Effective mass along ∇y from the ground state's density, in a rectangular lattice with plane group p2mm

In the infinite continuum, H = −∇² + (∇²√ρ)/√ρ has ground state √ρ, where

ρ = 1 − 0.25 C₁ − 0.7 C₂
C₁ = cos x
C₂ = cos x cos y

The coordinates are the phases of the reciprocal basis vectors, in which ∇² = ∂x² + 2∂y². For small k along ∇y the lowest band is φ|k|². Bound φ = m/m*, which is also a mean-field condensate's superfluid fraction at this density.

Bounds are rounded outwards (lower ones down, upper ones up). Percentages come from the printed numbers.

For periodic u, the state √ρ exp(iκ(y + u)) has energy κ²J, where J = ⟨ρ|∇(y + u)|²⟩ is a mean over the cell. The best u is exact to order κ², so φ = min J/2. Term by term, 0.05 ≤ ρ ≤ 1.95, so φ ≥ 0.05. By Cauchy–Schwarz, any conserved current also gives a lower bound. A uniform one gives φ ≥ 1/⟨1/ρ⟩ ≥ 0.71, and straight streamlines (Leggett) the mean of each line's harmonic mean, φ ≥ 0.84. At fixed y, ρ averages to 1, so no u(y) improves on φ ≤ 1.

Any u has a residual r = ∇·ρ∇(y + u), and correcting it would lower J by exactly ⟨r (−∇·ρ∇)⁻¹ r⟩. Replacing ρ there by its extremes puts the minimum between J − R/0.05 and J − R/1.95, where R = ⟨r (−∇²)⁻¹ r⟩. These five waves are needed, with −∇²f = tf:

wave | t | mean square
f₁ = cos x sin y | 3 | 1/4
f₂ = sin y | 2 | 1/2
f₃ = cos 2x sin y | 6 | 1/4
f₄ = sin 2y | 8 | 1/2
f₅ = cos 2x sin 2y | 12 | 1/4

∇y·∇C₁ = 0 and ∇y·∇C₂ = −2 f₁. So u = 0 has r = 1.4 f₁ and R = 1.4²×(1/4)/3 ≈ 0.16333, giving −0.634 ≤ φ ≤ 0.959, which gains nothing from below. Next vary u in f₁.

−∇·(C₁∇f₁) = f₂ + 2 f₃
−∇·(C₂∇f₁) = f₄ + (3/2) f₅

With coefficient c₁, J = 2 − 0.7 c₁ + 0.75 c₁². Near its minimum, u = 0.47 f₁ has J ≈ 1.837 and
r = −0.01 f₁ + 0.1175 f₂ + 0.235 f₃ + 0.329 f₄ + 0.4935 f₅.
Then R ≈ 0.0176 (its largest parts being 38% from f₄, 29% from f₅ and 20% from f₂), so 0.74 ≤ φ ≤ 0.92. The best u has the symmetry of ∇y·∇ρ, and all such waves up to a cutoff give:

symmetrized waves in u | J/2 ≤ | φ ≥ | φ ≤ | width/(1 − φ) | time
2 with t ≤ 3 | 0.92 | 0.76 | 0.92 | 167% | 0.7 ms
5 with t ≤ 9 | 0.911 | 0.835 | 0.909 | 77% | 0.5 ms
11 with t ≤ 19 | 0.906 | 0.894 | 0.906 | 13% | 5 ms
25 with t ≤ 48 | 0.9045 | 0.9022 | 0.9044 | 2.3% | 0.8 ms
57 with t ≤ 102 | 0.90416 | 0.90391 | 0.90416 | 0.26% | 0.9 ms
126 with t ≤ 228 | 0.904122 | 0.904108 | 0.904122 | 0.015% | 1 ms
278 with t ≤ 512 | 0.90411953 | 0.90411930 | 0.90411952 | 0.00023% | 7 ms

So 1.10604845 ≤ m*/m ≤ 1.10604873. Second order in ρ − 1 gives 1 − 0.16333/2, which is provably too high, by about 15% of 1 − φ. Along ∇x, φ lies in [0.9163, 0.9164], so that direction is lighter.

Changing the modulation gives:

ρ | second order | certified φ
1 − 0.125 C₁ − 0.35 C₂ | 0.9796 | [0.9789, 0.9790]
1 − 0.7 C₂ | 0.9183 | [0.9111, 0.9112]
1 − 0.25 C₁ | 1 | 1